Weighted clusters for the transverse-field Ising ferromagnet on the kagome lattice with centred triangles, J = (−1, −1), h = 3

Spins 1/2 with Pauli matrices X, Y, Z sit on the infinite kagome lattice with centred triangles. Its 2D cell has five sites (A1 to A3, B1, B2), and A2(0,1) is A2 shifted by (0,1) cells. Each cell's twelve bonds form two symmetry classes:
class 1, J₁ = −1: A1–A2, A1–A2(0,1), A1–A3, A1–A3(−1,1), A2–A3, A2–A3(−1,0) (making a connected net)
class 2, J₂ = −1: A1–B1, A1–B2(0,1), A2–B1, A2–B2, A3–B1, A3–B2(1,0) (spokes, making a connected net)
H = Σ J ZᵢZⱼ − h Σ Xᵢ counts each bond once, with h = 3. Bound the ground-state energy per site, e.

Bounds are rounded outwards (lower ones down, upper ones up), and a tiny safety margin can shift even round values. Unless stated otherwise, gaps and percentages come from the printed numbers.

Let z₁, z₂ be the means of ⟨ZZ⟩ over each class and x(A), x(B) those of ⟨X⟩ over each letter's sites. Then e = −1.2 z₁ − 1.2 z₂ − 1.8 x(A) − 1.2 x(B). A site's X term anticommutes with its half of its bonds, of norm 3 at an A site and 1.5 at a B site. Their squares add, so e ≥ −(3/5)√(3² + 3²) − (2/5)√(3² + 1.5²) ≥ −3.8873.

Any state bounds e from above. These repeat a unit along the given cell vectors, perhaps with commuting or disjoint gates on top, so that interval arithmetic can evaluate them on the infinite lattice.
optimized unit | repeated by | e ≤
five unentangled spins | (1,0) (0,1) | −3.3905
five spins with 12 commuting gates exp(−iθSᶻSᶻ), one a bond, in local axes | (1,0) (0,1) | −3.4121
one 15-site cluster | (1,1) (1,−2) | −3.4082
one 15-site cluster joined by three 4-site gates | (1,1) (1,−2) | −3.4146

For Anderson's cluster bound, spread one cell's total couplings, −6 for z₁, −6 for z₂, −9 for x(A) and −6 for x(B), over the matching terms in a cluster, to make an operator W. Averaged over its symmetry copies, ⟨W⟩ = 5e in the ground state, so e ≥ λ/5 for its lowest eigenvalue λ. The weights can be tuned, and other terms added with weights that cancel over equivalent places, since neither changes that average. These are six of 49 clusters tried with tuned weights, each the best trade-off of bound and simplicity in its size range, except III, picked as a weaker contrast:
I, A1 with four of its six neighbours: A1, B1, A2, A3, A2(0,1)
II, A1 with its six neighbours: A1, B1, B2(0,1), A2, A3, A2(0,1), A3(−1,1)
III, B1 with its three neighbours and three further sites: B1, A1, A2, A3, B2, B2(1,0), B2(0,1)
IV, B1 with its three neighbours and five further sites: B1, A1, B2(0,1), A2, A3, A2(0,1), A3(−1,1), A2(1,0), A3(−1,0)
V, A1 with its six neighbours and four further sites: A1, B1, B2(0,1), A2, A3, A2(0,1), A3(−1,1), A2(1,0), A3(−1,0), A3(0,1), A2(−1,1)
VI, B1 with its three neighbours and nine further sites: B1, A1, A2, A3, B2, B2(1,0), B2(0,1), A1(0,−1), A2(1,0), A2(0,1), A3(−1,0), A1(1,−1), A3(−1,1)

The table has certified lower bounds on e, with the number of free weights in brackets. The gap is from a row's best bound to the best trial state's energy, relative to that energy's magnitude, 3.4146.
cluster | sites | bonds by class | equal weights | tuned weights | added pair terms | added three-site terms | gap | seconds
I | 5 | 4+3 | −3.5776 | −3.5059 (8) | −3.5031 (18) | −3.5030 (42) | 2.6% | 0.2
II | 7 | 6+6 | −3.5095 | −3.4615 (3) | −3.4606 (7) | −3.4606 (16) | 1.3% | 0.5
III | 7 | 3+6 | −3.5477 | −3.5018 (2) | −3.4988 (4) | −3.4988 (6) | 2.5% | 0.2
IV | 9 | 8+6 | −3.5561 | −3.4453 (11) | −3.4397 (37) | −3.4394 (162) | 0.73% | 41
V | 11 | 10+6 | −3.5903 | −3.4380 (5) | −3.4289 (23) | −3.4283 (94) | 0.40% | 27
VI | 13 | 12+12 | −3.4862 | −3.4277 (6) | −3.4253 (17) | not run | 0.31% | 26
On VI, tuned weights close 82% of the gap from −3.4862 and added pair terms 3.4%.

Number the sites of V from 1 to 11. Each row's terms share its weight evenly.
for | terms | equal weight | mean in a ground state of that W | tuned weight
z₁ | 1–4, 1–5, 1–6, 1–7 | −2.4 | 0.776 | −4.5
z₁ | 4–5, 6–7 | −1.2 | 0.728 | −0.3
z₁ | 4–9, 5–8, 6–10, 7–11 | −2.4 | 0.414 | −1.2
z₂ | 1–2, 1–3 | −2 | 0.601 | −3.1
z₂ | 2–4, 2–5, 3–6, 3–7 | −4 | 0.576 | −2.9
x(A) | 1 | −1 | 0.380 | −4
x(A) | 4, 5, 6, 7 | −4 | 0.539 | −4.5
x(A) | 8, 9, 10, 11 | −4 | 0.900 | −0.5
x(B) | 2, 3 | −6 | 0.763 | −6
Equal weights let x(A) be 0.380 on site 1 but 0.900 on the equivalent site 8. Tuning gives these two terms the weights −4.0 and −0.13, and both means become 0.643 in a mixture of the tuned W's lowest states. With these rounded weights, interval Cholesky factorization proves W ≥ −17.1900, so e ≥ −3.4380.

That optimum still tells apart operators that the lattice makes equivalent. Added terms equalize the sets (a) and (b) in turn, each the best of up to four tried, using four of the 18 further free weights.
set | added terms | mean just before its turn | weight
(a) | Z₁Z₈, Z₁Z₉, Z₁Z₁₀, Z₁Z₁₁ | 0.544 | −2.64
(a) | Z₄Z₇, Z₅Z₆ | 0.580 | 1.87
(a) | Z₈Z₁₀, Z₉Z₁₁ | 0.614 | 0.77
(b) | Y₁Y₈, Y₁Y₉, Y₁Y₁₀, Y₁Y₁₁ | −0.018 | −0.91
(b) | Y₄Y₇, Y₅Y₆ | 0.012 | 0.68
(b) | Y₈Y₁₀, Y₉Y₁₁ | 0.033 | 0.23
The nine earlier weights are now −6.05, 0.09, −0.04, −4.08, −1.92, −6.88, −1.67, −0.45, −6. With this rounding, W ≥ −17.1509, so e ≥ −3.4302, a gain of 0.0078. With unrounded weights, the two steps bring 55% and 45% of the gain. The table's −3.4289 comes from a separate certificate, with all 23 free weights tuned to seven decimals.

The best lower bound is the table's entry for VI with added pair terms, whose certificate isn't printed. So −3.4253 ≤ e ≤ −3.4146, which is 0.0241 to 0.0348 below the unentangled state's −3.3905. Quantum Monte Carlo on 980 sites at temperature 1/10 gives an uncertified −3.4150 ± 0.0008.
uncertified mean | optimum of cluster VI | best trial state | difference × coefficient in e
z₁ | 0.6248 | 0.6605 | −0.0428
z₂ | 0.4981 | 0.5227 | −0.0295
x(A) | 0.6196 | 0.5843 | 0.0635
x(B) | 0.8021 | 0.7859 | 0.0194
The last column adds up to 0.0106, which differs from cluster VI's gap of 0.0107 owing to rounding.

Retuning cluster V, without added terms, at other values of h gives these bounds, beside its uncertified means:
h | e ≥ | z₁ | z₂ | x(A) | x(B)
0 | −2.4001 | 1.00 | 1.00 | 0.00 | 0.00
1 | −2.5161 | 0.97 | 0.93 | 0.17 | 0.32
2 | −2.8597 | 0.87 | 0.76 | 0.37 | 0.59
4 | −4.2529 | 0.31 | 0.26 | 0.86 | 0.93
5 | −5.1766 | 0.20 | 0.17 | 0.93 | 0.97
7 | −7.1107 | 0.11 | 0.10 | 0.97 | 0.99
Used as a trial state at another h, the original ground state has energy e + (−0.6 x(A) − 0.4 x(B))(h − 3), which can't be below that row's bound. Since e ≤ −3.4146, h = 4 gives 0.6 x(A) + 0.4 x(B) ≤ (−4.2529 + 3.4146)/(−1) ≤ 0.839 and h = 2 gives 0.6 x(A) + 0.4 x(B) ≥ (−2.8597 + 3.4146)/1 ≥ 0.554.